Ising model on the stuffed kagome lattice, with J₁, J₁′, J₂, J₃, J₃′ and J₃″

The infinite stuffed kagome lattice consists of the integer points (x, y), of type A where x and y are both even and B elsewhere, with metric R² = x² + xy + y². Each site has a spin σ = ±1, and H = Σ J σᵢσⱼ, counting each pair once, with couplings labelled by symmetry class.

class | R² | example | pairs per site
1 | 1 | (0,0) to (1,0), A–B | 3/2
1′ | 1 | (1,0) to (0,1), B–B | 3/2
2 | 3 | (0,0) to (1,1), A–B | 3/2
3 | 4 | (0,1) to (2,1), B–B, ends share no class-1 neighbours | 3/2
3′ | 4 | (0,0) to (2,0), A–A | 3/4
3″ | 4 | (−1,0) to (1,0), B–B, ends share 1 class-1 neighbour | 3/4

Bound the ground-state energy per site, E₀, for (J₁, J₁′, J₂, J₃, J₃′, J₃″) = (6, −3, −2, 2, 1, −2), (−10, 8, −5, 1, 1, 2), (6, 4, 2, −7, 5, −3), (6, 2, 1, 1, 1, 1) and (4, 2, 1, 1, −1, −1).

With spatial averages C = ⟨σᵢσⱼ⟩, the energy per site is E = (3/2)J₁C₁ + (3/2)J₁′C₁′ + (3/2)J₂C₂ + (3/2)J₃C₃ + (3/4)J₃′C₃′ + (3/4)J₃″C₃″. An inequality that holds in every state of a small cluster can be averaged over all the cluster's symmetry images. That makes it a linear constraint on these moments in any configuration, periodic or not. Below, a, b, c, … are the values on a cluster's sites, in order, and brackets give the classes of their pairs. Each step adds a constraint that the last optimum violates, and minimizes E again. The steps were picked from a wider search, with the final certificate known.

For (6, −3, −2, 2, 1, −2), E = 9C₁ − (9/2)C₁′ − 3C₂ + 3C₃ + (3/4)C₃′ − (3/2)C₃″. Term by term, E ≥ −87/4 at the moments (C₁, C₁′, C₂, C₃, C₃′, C₃″) = (−1, 1, 1, −1, −1, 1).
On the triangle a (0,0), b (1,0), c (1,1) [ab in class 1; bc in 1′; ac in 2], ⟨(a+b−c)²⟩ = 3 + 2C₁ − 2C₁′ − 2C₂ ≥ 1, as the sum is odd, so L₁ = 1 + C₁ − C₁′ − C₂ ≥ 0. It was −2 at the last optimum; now linear programming gives E ≥ −63/4 at (−1, 1, −1, −1, −1, 1).
On the right triangle a (0,0), b (−2,1), c (0,1) [ac in 1; ab in 2; bc in 3], (a+b+c)² ≥ 1 gives L₂ = 1 + C₁ + C₂ + C₃ ≥ 0. It was −2; now E ≥ −51/4 at (−1, −1, 1, −1, −1, 1).
On (0,0), (1,0), (2,0) [ab, bc in 1; ac in 3′], (a+b+c)² ≥ 1 gives L₃ = 1 + 2C₁ + C₃′ ≥ 0. It was −2; now E ≥ −45/4 at (−1, −1, 1, −1, 1, 1).
On (0,1), (1,1), (2,1) [ab, bc in 1′; ac in 3], (a+b+c)² ≥ 1 gives L₄ = 1 + 2C₁′ + C₃ ≥ 0. It was −2; now E ≥ −21/2 at (−1/2, 0, 1/2, −1, 0, 1).
The certificate is E + 21/2 = (21/4)L₁ + (9/4)L₂ + (3/4)L₃ + (3/8)L₄ + (3/8)(1 + C₃) + (3/2)(1 − C₃″), in which no term is negative. From above, a search of periodic cells suggests σ = +1 only at (0,0), (1,1), (2,1), (1,2), (3,2), (2,3), (3,3), with periods (4,0), (0,4) (16-site 2×2 cell). Per cell 18 of 24, 12 of 24, 6 of 24, 24 of 24, 6 of 12 and 0 of 12 pairs are antiparallel, which matches the optimum, so E₀ = −21/2.
Relative to the ordering energy (a uniformly random configuration’s energy minus this one’s), 21/2, the gap went 107%, 50%, 21%, 7.1%, 0, and dropping one constraint reopens it to 93% (L₁), 36% (L₂), 12% (L₃) or 7.1% (L₄). For general couplings the multipliers are (3J₁ − 3J₂ − 3J₃′)/4 on L₁, (3J₁ + 3J₂ − 3J₃′)/4 on L₂, 3J₃′/4 on L₃, (3J₁ + 6J₁′ − 3J₂ − 3J₃′)/8 on L₄, (12J₃ + 9J₃′ − 9J₁ − 6J₁′ − 3J₂)/8 on (1 + C₃) and −3J₃″/4 on (1 − C₃″). Varying J₁′ alone, the proof holds for −7/2 ≤ J₁′ ≤ −5/2.

For (−10, 8, −5, 1, 1, 2), E = −15C₁ + 12C₁′ − (15/2)C₂ + (3/2)C₃ + (3/4)C₃′ + (3/2)C₃″. With L₁ to L₄, E ≥ −141/4 at (1, −1, 1, 1, −1, −1).
On the sites of L₁, (b+c−a)² ≥ 1 gives L₅ = 1 − C₁ + C₁′ − C₂ ≥ 0. It was −2; now E ≥ −81/4 at (1, −1, −1, 1, −1, −1).
On (0,0), (1,0), (0,1) [ab, ac in 1; bc in 1′], (b+c−a)² ≥ 1 gives L₆ = 1 − 2C₁ + C₁′ ≥ 0. It was −2; now E ≥ −15 at (1/2, 0, 1/2, −1, −1, −1).
On (1,0), (3,0), (1,2) [ac, bc in 3; ab in 3″], (a+b+c)² ≥ 1 gives L₇ = 1 + 2C₃ + C₃″ ≥ 0. It was −2; now E ≥ −111/8 at (1/4, −1/2, 1/4, 0, −1, −1).
On (1,0), (0,1), (1,1) [all pairs in class 1′], (a+b+c)² ≥ 1 gives L₈ = 1 + 3C₁′ ≥ 0. It was −1/2; now E ≥ −55/4 at (1/3, −1/3, 1/3, 0, −1, −1).
On (−1,0), (0,0), (1,0) [ab, bc in 1; ac in 3″], (a−b+c)² ≥ 1 gives L₉ = 1 − 2C₁ + C₃″ ≥ 0. It was −2/3; now E ≥ −53/4 at (1/3, −1/3, 1/3, −1/3, −1, −1/3).
On the sites of L₃, (a−b+c)² ≥ 1 gives L₁₀ = 1 − 2C₁ + C₃′ ≥ 0. It was −2/3; now E ≥ −51/4 at (1/3, −1/3, 1/3, −1/3, −1/3, −1/3).
On a (0,0), b (1,0), c (2,0), d (0,1), e (1,1) [ab, ad, bc, ce in 1; bd, be, de in 1′; ae, cd in 2; ac in 3′], ⟨(b+d+e−a−c)²⟩ = 5 − 8C₁ + 6C₁′ − 4C₂ + 2C₃′ ≥ 1, so L₁₁ = 2 − 4C₁ + 3C₁′ − 2C₂ + C₃′ ≥ 0. It was −4/3; now E ≥ −47/4 at (1/3, −1/3, 1/3, −1/3, 1, −1/3).
The certificate is E + 47/4 = (3/2)L₅ + (3/4)L₇ + (1/2)L₈ + (3/4)L₉ + 3L₁₁ + (9/4)(1 − C₃′). Take σ = −1 only at (0,1), (3,1), (1,2), with periods (2,2), (−2,4) (12-site √3×√3 cell). Per cell 6 of 18, 12 of 18, 6 of 18, 12 of 18, 0 of 9 and 6 of 9 pairs are antiparallel, which matches the optimum, so E₀ = −47/4.
Relative to the ordering energy, 47/4, the gap went 200%, 72%, 28%, 18%, 17%, 13%, 8.5%, 0, and dropping one constraint reopens it to 4.3% (L₅), 2.1% (L₇), 4.3% (L₉) or 8.5% (L₁₁). Dropping just L₈ costs nothing. The simpler choice of σ = +1 only where 2x + y ≡ 1 mod 4 (8-site cell) has moments (1/3, −1/3, 1/3, 1/3, 1, −1/3), so the certificate's nonzero term is L₇ = 4/3, and it lies (3/4)·(4/3) = 1 above the lower bound.

For (6, 4, 2, −7, 5, −3), E = 9C₁ + 6C₁′ + 3C₂ − (21/2)C₃ + (15/4)C₃′ − (9/4)C₃″. With L₁ to L₁₁, E ≥ −23 at (−1, −1/3, −1, 1, 1, 1).
On the sites of L₆, (a+b+c)² ≥ 1 gives L₁₂ = 1 + 2C₁ + C₁′ ≥ 0. It was −4/3; now E ≥ −22 at (−1/3, −1/3, −1, 1, −1/3, 1).
On (0,0), (2,0), (0,1) [ac in 1; bc in 2; ab in 3′], (a+b+c)² ≥ 1 gives L₁₃ = 1 + C₁ + C₂ + C₃′ ≥ 0. It was −2/3; now E ≥ −20 at (−1/3, −1/3, −1/3, 1, −1/3, 1).
On the sites of L₁₁, ⟨(a+b+c+d+e)²⟩ = 5 + 8C₁ + 6C₁′ + 4C₂ + 2C₃′ ≥ 1, so L₁₄ = 2 + 4C₁ + 3C₁′ + 2C₂ + C₃′ ≥ 0. It was −4/3; now E ≥ −37/2 at (0, −1/3, 0, 1, −1, 1).
On (0,0), (2,0), (0,2) [all pairs in class 3′], (a+b+c)² ≥ 1 gives L₁₅ = 1 + 3C₃′ ≥ 0. It was −2; now E ≥ −18 at (−1/3, −1/3, 1/3, 1, −1/3, 1).
On the sites of L₂, (a−b+c)² ≥ 1 gives L₁₆ = 1 + C₁ − C₂ − C₃ ≥ 0. It was −2/3; now E ≥ −52/3 at (−1/3, 1/9, −1/3, 1, −1/3, 1).
The certificate is E + 52/3 = 2L₁₄ + (7/12)L₁₅ + L₁₆ + (19/2)(1 − C₃) + (9/4)(1 − C₃″). Take σ = +1 only at (0,0), (2,0), (0,1), (2,1), (0,3), with periods (2,2), (−2,4) (12-site √3×√3 cell). Per cell 10 of 18, 12 of 18, 10 of 18, 0 of 18, 6 of 9 and 0 of 9 pairs are antiparallel, and the moments are (−1/9, −1/3, −1/9, 1, −1/3, 1), so E₀ = −52/3.
Relative to the ordering energy, 52/3, the gap went 33%, 27%, 15%, 6.7%, 3.8%, 0, and dropping one constraint reopens it to 15% (L₁₄), 6.7% (L₁₅) or 3.8% (L₁₆). The simpler choice of σ = −1 on type A and σ = +1 on type B has moments (−1, 1, −1, 1, 1, 1), so the certificate's nonzero term is L₁₅ = 4, and it lies (7/12)·4 = 7/3 above the lower bound.

For (6, 2, 1, 1, 1, 1), E = 9C₁ + 3C₁′ + (3/2)C₂ + (3/2)C₃ + (3/4)C₃′ + (3/4)C₃″. With L₁ to L₁₆, E ≥ −6 at (−1, 1, −1, 1, 1, −1).
On the sites of L₉, (a+b+c)² ≥ 1 gives L₁₇ = 1 + 2C₁ + C₃″ ≥ 0. It was −2; now E ≥ −21/4 at (−1/2, 0, 0, −1/2, 0, 0).
On a (2,−1), b (0,0), c (1,0), d (2,0), e (0,1) [ad, bc, be, cd in 1; ac, ce in 1′; ab, de in 2; ae in 3; bd in 3′], ⟨(a+b+c+d+e)²⟩ = 5 + 8C₁ + 4C₁′ + 4C₂ + 2C₃ + 2C₃′ ≥ 1, so L₁₈ = 2 + 4C₁ + 2C₁′ + 2C₂ + C₃ + C₃′ ≥ 0. It was −1/2; now E ≥ −51/10 at (−3/5, 1/5, 1/5, −3/5, 1/5, 1/5).
On a (1,0), b (2,0), c (3,0), d (0,1), e (1,2) [ab, bc in 1; ad in 1′; bd, be in 2; de in a further class 2′, with R² = 3; ae, ce in 3; ac in 3″; cd in a further class 4′, with R² = 7], ⟨(a+b+c−d+e)²⟩ = 5 + 4C₁ − 2C₁′ + 4C₃ + 2C₃″ − 2C₂′ − 2C₄′ ≥ 1, so 2 + 2C₁ − C₁′ + 2C₃ + C₃″ − C₂′ − C₄′ ≥ 0. On a (0,−1), b (1,−1), c (0,0), d (1,0), e (−2,1), f (0,1) [ac, bc, cd, cf in 1; ab, bd, df in 1′; ce in 2; ad, bf in 2′; ae, ef in 3; af in 3″; be, de in 4′], ⟨(a+b+2c+d+e+f)²⟩ = 9 + 16C₁ + 6C₁′ + 4C₂ + 4C₃ + 2C₃″ + 4C₂′ + 4C₄′ ≥ 1, so 4 + 8C₁ + 3C₁′ + 2C₂ + 2C₃ + C₃″ + 2C₂′ + 2C₄′ ≥ 0. Adding these two with weights 2 and 1 cancels C₂′ and C₄′ and leaves L₁₉ = 8 + 12C₁ + C₁′ + 2C₂ + 6C₃ + 3C₃″ ≥ 0. It was −8/5; now E ≥ −69/14 at (−5/7, 3/7, −1/7, −1/7, 3/7, 3/7).
The certificate is E + 69/14 = (3/7)L₂ + (9/28)L₃ + (57/28)L₁₂ + (3/7)L₁₇ + (3/7)L₁₈ + (3/28)L₁₉. Take σ = −1 only at (0,0), (2,0), (4,0), (5,0), (0,1), (1,1), (5,1), (1,2), (2,2), (4,2), (0,3), (0,4), with periods (6,−2), (2,4) (28-site √7×√7 cell). Per cell 36 of 42, 12 of 42, 24 of 42, 24 of 42, 6 of 21 and 6 of 21 pairs are antiparallel, which matches the optimum, so E₀ = −69/14.
Relative to the ordering energy, 69/14, the gap went 22%, 6.5%, 3.5%, 0, and dropping one constraint reopens it to 0.67% (L₂), 27% (L₁₂), 12% (L₁₇), 3.5% (L₁₈) or 3.5% (L₁₉). Dropping just L₃ costs nothing. As C₂ = −1/7 + (8/7)L₂ − (1/7)L₃ − (1/14)L₁₂ + (9/14)L₁₇ + (1/7)L₁₈ − (3/14)L₁₉, any configuration within ε of E₀ has −1/7 − 2ε ≤ C₂ ≤ −1/7 + (8/3)ε.

For (4, 2, 1, 1, −1, −1), E = 6C₁ + 3C₁′ + (3/2)C₂ + (3/2)C₃ − (3/4)C₃′ − (3/4)C₃″. With L₁ to L₁₉, E ≥ −11/2 at (−1/3, −1/3, −1/3, −1/3, 1, 1).
On a (1,−1), b (−1,0), c (0,0), d (1,0), e (1,1), f (−1,2) [ac, bc, cd in 1; ad, de in 1′; ce, cf in 2; ab, ef in 2′; ae, bf, df in 3; bd in 3″; af, be in 4′], ⟨(a−b+c+2d+e+f)²⟩ = 9 + 4C₁ + 8C₁′ + 4C₂ + 4C₃ − 4C₃″ ≥ 1, so L₂₀ = 2 + C₁ + 2C₁′ + C₂ + C₃ − C₃″ ≥ 0. It was −2/3; now E ≥ −21/4 at (−1/2, 0, −1/2, 0, 1, 1).
On a (1,−1), b (−1,0), c (0,0), d (1,0), e (0,1), f (1,1), g (−1,2) [ac, bc, cd, ce in 1; ad, de, df, ef, eg in 1′; cf, cg in 2; ab, ae, be, fg in 2′; af, bg, dg in 3; bd in 3″; ag, bf in 4′], ⟨(a−b+2c+2d+e+f+g)²⟩ = 13 + 12C₁ + 16C₁′ + 8C₂ + 4C₃ − 4C₃″ ≥ 1, so L₂₁ = 3 + 3C₁ + 4C₁′ + 2C₂ + C₃ − C₃″ ≥ 0. It was −1/2, but (−1/2, 0, 0, −1/2, 1, 1) still reaches −21/4.
On the sites of L₁₃, (a−b+c)² ≥ 1 gives L₂₂ = 1 + C₁ − C₂ − C₃′ ≥ 0. It was −1/2; now E ≥ −51/10 at (−3/5, 1/5, −3/5, 1/5, 1, 1).
On a (1,−1), b (2,−1), c (0,0), d (1,0), e (2,0), f (−1,1), g (0,1), k (1,1), l (2,1), m (−1,2), o (0,2), p (1,2), add these lines, whose means follow the arrows:
  4(cd + cg + de + ek + go + ko) + 3(ac + be + cf + el + mo + op) → 42C₁
  4(ab + ad + bd + dg + dk + fg + fm + gk + gm + kl + kp + lp) → 48C₁′
  4(ck + do + eg) + 3(ae + bc + cm + ep + fo + lo) → 30C₂
  2(ak + bg + dm + dp + fk + gl) → 12C₃
  2(ce + co + eo) → 6C₃′
  −4(af + bl + mp) → −12C₃″
Over 2¹² states the least sum is −34, so L₂₃ = 17 + 21C₁ + 24C₁′ + 15C₂ + 6C₃ + 3C₃′ − 6C₃″ ≥ 0. It was −8/5; now E ≥ −5 at (−2/3, 1/3, −2/3, 1/3, 1, 1).
The certificate is E + 5 = (9/8)L₂ + (3/2)L₁₂ + (9/16)L₂₂ + (1/16)L₂₃ + (3/8)(1 − C₃′) + (3/8)(1 − C₃″). Take σ = +1 only at (0,0), (1,0), (0,2), with periods (2,0), (−2,4) (8-site cell). Per cell 10 of 12, 4 of 12, 10 of 12, 4 of 12, 0 of 6 and 0 of 6 pairs are antiparallel, which matches the optimum, so E₀ = −5.
Relative to the ordering energy, 5, the gap went 10%, 5.0%, 5.0%, 2.0%, 0, and dropping one constraint reopens it to 5.0% (L₂), 5.0% (L₂₂) or 2.0% (L₂₃). Dropping just L₁₂ costs nothing. For general couplings the multipliers are (3J₁ − 6J₁′ + 3J₂ + 6J₃)/8 on L₂, (3J₁ − 3J₁′ + 3J₂ − 6J₃)/2 on L₁₂, (18J₁′ + 42J₃ − 9J₁ − 33J₂)/16 on L₂₂, (2J₁′ + 2J₃ − J₁ − J₂)/16 on L₂₃, (3J₁ − 6J₁′ + 15J₂ − 18J₃ − 6J₃′)/8 on (1 − C₃′) and (3J₁ − 6J₁′ + 3J₂ − 6J₃ − 6J₃″)/8 on (1 − C₃″). Varying J₃′ alone, the proof holds for J₃′ ≤ −1/2.

The searches whose results were kept took 0.7 s.